A ground-state bootstrap for a spin-½ chain with XIX, XXZ, YZY and Z terms

Each site n ∈ ℤ has a spin ½, with Pauli matrices Xₙ, Yₙ, Zₙ, and

H = Σₙ [XₙXₙ₊₂ − XₙXₙ₊₁Zₙ₊₂ − YₙZₙ₊₁Yₙ₊₂ + 2 Zₙ].

Without a trial state, bound ⟨ZₙZₙ₊₂⟩ and the energy per site, e, in every translation-invariant ground state.

Bounds are rounded outwards (lower ones down, upper ones up). Widths and percentages come from the printed bounds.

A ground state is stationary and no local operator A can lower its energy, so ⟨[H, A]⟩ = 0 and ⟨A†[H, A]⟩ ≥ 0. Here

[H, Xₙ] = 2i(2Yₙ − Xₙ₋₂Xₙ₋₁Yₙ + Yₙ₋₂Zₙ₋₁Zₙ − Yₙ₋₁YₙYₙ₊₁ + ZₙZₙ₊₁Yₙ₊₂),
[H, Yₙ] = 2i(−2Xₙ + Xₙ₋₂Zₙ + ZₙXₙ₊₂ + Xₙ₋₂Xₙ₋₁Xₙ − Xₙ₋₁ZₙZₙ₊₁ + Yₙ₋₁XₙYₙ₊₁ − ZₙXₙ₊₁Zₙ₊₂),
[H, Zₙ] = 2i(−Xₙ₋₂Yₙ − YₙXₙ₊₂ − Yₙ₋₂Zₙ₋₁Xₙ + Xₙ₋₁YₙZₙ₊₁ − XₙZₙ₊₁Yₙ₊₂ + YₙXₙ₊₁Zₙ₊₂).

A semidefinite program over locally translation-invariant density matrices on four spins gives only ⟨ZₙZₙ₊₂⟩ ≥ −1. Each line adds one equation, or the real part of one inequality, rescaled and with its strings translated to the origin. It was picked for its gain and brevity, from up to 12 violated ones tried at that step. Its value at the previous optimum and the program's new bound follow.
- A = X₁ − 2iY₁: ⟨10Z₁ − 4X₁X₂ + 8X₁X₃ − 4Y₁Y₃ − 13X₁X₂Z₃ − 7Y₁Z₂Y₃⟩ ≤ −8 (was 0.00), and now ⟨ZₙZₙ₊₂⟩ ≥ −0.977.
- A = Y₁X₂: ⟨2X₁X₂ − Y₁Y₂ + Z₁Z₃ − Z₁X₂X₃ − X₁Z₃X₄ − X₁X₂X₃X₄ − Y₁Z₂Z₃Y₄⟩ = 0 (was −1.19), and now ⟨ZₙZₙ₊₂⟩ ≥ −0.820.
- A = X₁ − iY₁: ⟨2Z₁ − X₁X₂ + X₁X₃ − Y₁Y₃ − 2X₁X₂Z₃ − 2Y₁Z₂Y₃⟩ ≤ −2 (was −1.88), and now ⟨ZₙZₙ₊₂⟩ ≥ −0.801.
- A = X₁Y₂: ⟨2X₁X₂ − Y₁Y₂ + Z₁Z₂ − X₁X₃ − X₁X₂Z₃ − X₁Z₂X₄ + X₁X₂Y₃Y₄ + X₁Z₂X₃Z₄ − Y₁Z₂Z₃Y₄⟩ = 0 (was −0.34), and now ⟨ZₙZₙ₊₂⟩ ≥ −0.779.

Starting afresh from ⟨ZₙZₙ₊₂⟩ ≤ 1:
- A = X₁ − 2iY₁: ⟨10Z₁ − 4X₁X₂ + 8X₁X₃ − 4Y₁Y₃ − 13X₁X₂Z₃ − 7Y₁Z₂Y₃⟩ ≤ −8 (was 0.00), and still ⟨ZₙZₙ₊₂⟩ ≤ 1.
- A = 2X₁ − iY₁: ⟨10Z₁ − 4X₁X₂ + 2X₁X₃ − 4Y₁Y₃ − 7X₁X₂Z₃ − 13Y₁Z₂Y₃⟩ ≤ −8 (was −5.07), and still ⟨ZₙZₙ₊₂⟩ ≤ 1.
- A = Y₁X₂: ⟨2X₁X₂ − Y₁Y₂ + Z₁Z₃ − Z₁X₂X₃ − X₁Z₃X₄ − X₁X₂X₃X₄ − Y₁Z₂Z₃Y₄⟩ = 0 (was 0.84), and now ⟨ZₙZₙ₊₂⟩ ≤ 0.995.
- A = X₁ − iY₁: ⟨2Z₁ − X₁X₂ + X₁X₃ − Y₁Y₃ − 2X₁X₂Z₃ − 2Y₁Z₂Y₃⟩ ≤ −2 (was −1.66), and now ⟨ZₙZₙ₊₂⟩ ≤ 0.988.

Starting afresh from e ≤ 2.844:
- A = 2Y₁X₂ − iY₁Y₂: ⟨10Z₁ + 4Z₁Z₂ + 6X₁X₃ − 2Y₁Y₃ − 5X₁X₂Z₃ + 2X₁Z₂X₃ − 5Y₁Z₂Y₃ + 2X₁X₃Z₄ − 2X₁X₂Z₃Z₄⟩ ≤ −4 (was 20.27), and now e ≤ 0.243.
- A = 2X₂ − 2iY₂ + iZ₁Y₂: ⟨10Z₁ − 8X₁X₂ − 8Z₁Z₂ + 12X₁X₃ − 8Y₁Y₃ − 17X₁X₂Z₃ − 4X₁Z₂X₃ − 17Y₁Z₂Y₃ − 4Z₁X₂X₄ + 4Z₁X₂X₃Z₄⟩ ≤ −16 (was 8.77), and now e ≤ −0.059.
- A = X₁X₂ − iY₁X₂: ⟨4Z₁ − X₁X₂ + 2Z₁Z₂ + X₁X₃ − 2X₁X₂Z₃ − 2Y₁Z₂Y₃ − Z₁Y₂Z₃Y₄⟩ ≤ −2 (was 0.56), and now e ≤ −0.327.

The state may be averaged over complex conjugation and over the Pauli strings that commute with H, which settles many equations. With the remaining ones that fit the window (for single strings A within it), and the inequalities of all A on k adjacent spins, the bounds are as follows. Widths are those of e, relative to the estimate |e| ≈ 2.16887 from the trial state below.

spins | k | equations | ⟨ZₙZₙ₊₂⟩ | e | width / |e| | time
3 | 1 | 0 | −0.991 to 1 | −2.418 to 0.282 | 124% | 0.07 s
4 | 2 | 2 | −0.488 to 0.953 | −2.230 to −1.341 | 41% | 0.1 s
5 | 3 | 10 | −0.125 to 0.899 | −2.202 to −1.881 | 15% | 0.9 s
6 | 3 | 44 | 0.042 to 0.899 | −2.1988 to −1.950 | 11% | 8 s

A matrix-product state of bond dimension 32 has ⟨ZₙZₙ₊₂⟩ = 0.6868 and proves e ≤ −2.16887. On six spins:

conditions | ⟨ZₙZₙ₊₂⟩
equations only | −0.736 to 0.899
equations, k = 1 | −0.354 to 0.899
equations, k = 2 | −0.103 to 0.899
equations, k = 3 | 0.042 to 0.899
e ≤ −2.16887 only | 0.335 to 0.861
equations, k = 3, e ≤ −2.16887 | 0.406 to 0.764

The interval from commutators, of width 0.857, is 1.6 times wider than the one from the trial energy, of width 0.526. On six spins positivity alone gives e ≥ −2.1993, and commutators raise that to −2.1988, closing about 2% of its gap to −2.16887. Without a trial state, the best bounds are 0.042 ≤ ⟨ZₙZₙ₊₂⟩ ≤ 0.899 and −2.1988 ≤ e ≤ −1.950. They come from the first table's row for six spins. The programs' certificates are not printed.